Exactly solvable pieces for the spin-3/2 Heisenberg model on a six-coordinated hexagonal net, J = (1/4, 1, 1/3)

Spins 3/2 sit on an infinite six-coordinated hexagonal net. Its 3D cell has six sites (A1 to A6), and A6(1,1,0) is A6 shifted by (1,1,0) cells. Each cell's 18 bonds form three symmetry classes:
class 1, J₁ = 1/4: A1–A2, A1–A6(1,1,0), A2–A6(1,1,0), A3–A4, A3–A5(−1,0,0), A4–A5(−1,0,0) (making triangles)
class 2, J₂ = 1: A1–A4(0,1,0), A1–A4(0,1,1), A2–A3(0,−1,0), A2–A3(0,−1,1), A5–A6, A5–A6(0,0,−1) (making chains)
class 3, J₃ = 1/3: A1–A3, A1–A3(0,0,1), A2–A5, A2–A5(0,0,1), A4–A6, A4–A6(0,0,−1) (making chains)
H = Σ J Sᵢ·Sⱼ counts each bond once, with ħ = 1. Bound the ground-state energy per site, e.

Decimal bounds are rounded outwards (lower ones down, upper ones up). Gaps and percentages come from the printed numbers.

Let cₖ be the mean of ⟨S·S⟩ over class k. The classes have 1, 1 and 1 bonds per site, so e = (1/4)c₁ + c₂ + (1/3)c₃. An operator inequality on a small piece, averaged over its symmetry copies, constrains c₁, c₂ and c₃ in any state. Minimizing e under such constraints gives a lower bound. A piece's sites are numbered as listed, and a sum of spins shares its letter with its quantum number.

Single bonds allow −15/4 ≤ c₁, c₂, c₃ ≤ 9/4, so e ≥ −95/16, with the optimum c = (−15/4, −15/4, −15/4).

Stars.
(a) On the three-arm star {A1, A2, A4(0,1,0), A4(0,1,1)}, K = S₂+S₃+S₄ and T = S₁+K give S₁·K = (1/2)T(T+1) − (1/2)K(K+1) − 15/8, with minimum −33/4 at (K, T) = (9/2, 3) (next −27/4 at (7/2, 2), then −21/4 at (5/2, 1)). Its bonds 1–2 (class 1) and 1–3, 1–4 (class 2) give c₁ + 2c₂ ≥ −33/4, which the last optimum's −45/4 violates.
(b) The three-arm star {A1, A3, A4(0,1,0), A4(0,1,1)} has the levels of (a). Its bonds 1–3, 1–4 (class 2) and 1–2 (class 3) give 2c₂ + c₃ ≥ −33/4, which the last optimum's −45/4 violates.
(c) On the four-arm star {A1, A2, A4(0,1,0), A4(0,1,1), A6(1,1,0)}, K = S₂+S₃+S₄+S₅ and T = S₁+K give S₁·K = (1/2)T(T+1) − (1/2)K(K+1) − 15/8, with minimum −21/2 at (K, T) = (6, 9/2) (next −9 at (5, 7/2), then −15/2 at (4, 5/2)). Its bonds 1–2, 1–5 (class 1) and 1–3, 1–4 (class 2) give 2c₁ + 2c₂ ≥ −21/2, which the last optimum's −15 violates.
By (a), (b) and (c), e = (1/12)(c₁ + 2c₂) + (1/3)(2c₂ + c₃) + (1/12)(2c₁ + 2c₂) ≥ −11/16 − 11/4 − 7/8 = −69/16, now at c = (−9/4, −3, −9/4).

Simplices.
(d) On the triangle {A1, A2, A6(1,1,0)}, T = S₁+S₂+S₃ gives S₁·S₂ + S₁·S₃ + S₂·S₃ = (1/2)T(T+1) − 45/8, with minimum −21/4 at T = 1/2 (next −15/4 at 3/2, then −5/4 at 5/2). Its three bonds of class 1 give 3c₁ ≥ −21/4, which the last optimum's −27/4 violates.
The new optimum also rests on a piece of an earlier kind.
(e) On the two-arm star {A1, A4(0,1,0), A4(0,1,1)}, K = S₂+S₃ and T = S₁+K give S₁·K = (1/2)T(T+1) − (1/2)K(K+1) − 15/8, with minimum −6 at (K, T) = (3, 3/2) (next −9/2 at (2, 1/2), then −7/2 at (3, 5/2)). Its two bonds of class 2 give 2c₂ ≥ −6, which the last optimum's −6 just meets.
By (e), (b) and (d), e = (1/6)(2c₂) + (1/3)(2c₂ + c₃) + (1/12)(3c₁) ≥ −1 − 11/4 − 7/16 = −67/16, now at c = (−7/4, −3, −9/4).

Complete multipartite pieces gain nothing, as c = (−7/4, −3, −9/4) still satisfies the one inequality kept for these pieces: 2c₂ + 2c₃ ≥ −12, from equal weights on the square {A1, A1(0,0,1), A3(0,0,1), A4(0,1,1)} (opposite corners first).

Pieces with weighted inner bonds.
(f) On the 5-site piece {A1, A4(0,1,0), A4(0,1,1), A2, A6(1,1,0)}, K = S₄+S₅, L = S₂+S₃+K and T = S₁+L give 4S₁·L + 3S₄·S₅ = 2T(T+1) − 2L(L+1) + (3/2)K(K+1) − 75/4, with minimum −153/4 at (K, L, T) = (1, 4, 5/2) and (2, 5, 7/2) (next −141/4 at (0, 3, 3/2) and (3, 6, 9/2)). Its bonds 1–4, 1–5, 4–5 (class 1) and 1–2, 1–3 (class 2), counted with their weights, give 11c₁ + 8c₂ ≥ −153/4, which the last optimum's −173/4 violates.
By (e), (b) and (f), e = (5/66)(2c₂) + (1/3)(2c₂ + c₃) + (1/44)(11c₁ + 8c₂) ≥ −5/11 − 11/4 − 153/176 = −717/176, now at c = (−57/44, −3, −9/4).

Trial states give upper bounds.
Point the spins in a plane, with A1 at 0°, A2 at 120°, A3 at 180°, A4 at 300°, A5 at 300°, A6 at 120°, and turn them by 240°, 240° and 0° per cell along the three axes. Then c₁ = (9/4)cos 120°, c₂ = (9/4)cos 180° and c₃ = (9/4)cos 180°, so e ≤ −105/32 = −3.28125.
Put A3, A4 and A5 down and A1, A2 and A6 up, reversing with each step along the first axis. Then 4 of 6, 6 of 6 and 6 of 6 bonds are antiparallel, so c = (−3/4, −9/4, −9/4) and e ≤ −51/16 = −3.1875.
On each antiparallel bond of class 2, with i up and j down, now apply exp(−2iθ SˣᵢSʸⱼ), and write s = sin θ, u = cos θ. These gates commute, and a partner of spin S shortens a site's mean spin by u^(2S). Summing 2S over a site's partners gives m = 6. With g = uᵐ⁻¹, a gated bond's ⟨S·S⟩ is multiplied by gᵢgⱼ + s(gᵢ + gⱼ), and any other's by u^(2S) for each partner that its ends don't share:
  c₁ = −(3/4)u¹²
  c₂ = −(9/4)u¹⁰ − (9/2)su⁵
  c₃ = −(9/4)u¹²
At s = 0.13, c ≈ (−0.6771, −2.6268, −2.0313) and e ≤ −3.4731.

Each row keeps the pieces above it, except in the last column. Gaps run from the exact fractions above to the −3.4731 of the gated state, relative to its magnitude.
pieces added | inequalities kept for these pieces (the strongest for each left side) | e ≥ | gap | e ≥ from these and single bonds
single bonds | 6 | −5.9375 | 71% | −5.9375
stars | 16 | −4.3125 | 24% | −4.3125
simplices | 1 | −4.1875 | 21% | −5.4375
complete multipartite pieces | 1 | −4.1875 | 21% | −5.4375
pieces with weighted inner bonds | 38 | −4.0739 | 17% | −4.8875
The last column also rests on:
  5c₁ + 4c₂ + 4c₃ ≥ −111/4, from weights 2 (1–2, 1–3, 1–4, 1–5, 1–6, 1–7) and 1 (6–7) on the 7-site piece {A1, A3, A3(0,0,1), A4(0,1,0), A4(0,1,1), A2, A6(1,1,0)}
  for simplices, e = c₂ + (1/3)c₃ + (1/12)(3c₁) ≥ −15/4 − 5/4 − 7/16 = −87/16
  for complete multipartite pieces, e = (1/4)c₁ + (2/3)c₂ + (1/6)(2c₂ + 2c₃) ≥ −15/16 − 5/2 − 2 = −87/16
  for pieces with weighted inner bonds, e = (4/5)c₂ + (2/15)c₃ + (1/20)(5c₁ + 4c₂ + 4c₃) ≥ −3 − 1/2 − 111/80 = −391/80
Of the inequalities kept in all rows together, 48 aren't printed above, as no bound in the table needs them.

So −4.0739 ≤ e ≤ −3.4731. The gated state leaves slack 0.7464 in (e), 0.9651 in (b) and 9.7875 in (f). Multiplied by 5/66, 1/3 and 1/44, that is 9%, 54% and 37% of the gap of 0.6008. With e ≤ −3.4731, single bonds and the lettered inequalities force −1.750 ≤ c₁ ≤ 1.108; −3.000 ≤ c₂ ≤ −1.785; c₃ ≤ −0.447.

Varying J₃ alone also uses:
  c₂ + 2c₃ ≥ −33/4, from equal weights on the three-arm star {A1, A3, A3(0,0,1), A4(0,1,0)}
  2c₂ + 2c₃ ≥ −21/2, from equal weights on the four-arm star {A1, A3, A3(0,0,1), A4(0,1,0), A4(0,1,1)}
  11c₁ + 8c₃ ≥ −153/4, from weights 4 (1–2, 1–3, 1–4, 1–5) and 3 (4–5) on the 5-site piece {A1, A3, A3(0,0,1), A2, A6(1,1,0)}
  11c₁ + 8c₂ + 8c₃ ≥ −225/4, from weights 4 (1–2, 1–3, 1–4, 1–5, 1–6, 1–7) and 3 (6–7) on the 7-site piece {A1, A3, A3(0,0,1), A4(0,1,0), A4(0,1,1), A2, A6(1,1,0)}
The bound is then a broken line:
J₃ | optimal c | e ≥
0 to 1 | (−57/44, −3, −9/4) | −585/176 − (9/4)J₃
1 to 2 | (−57/44, −9/4, −3) | −453/176 − 3J₃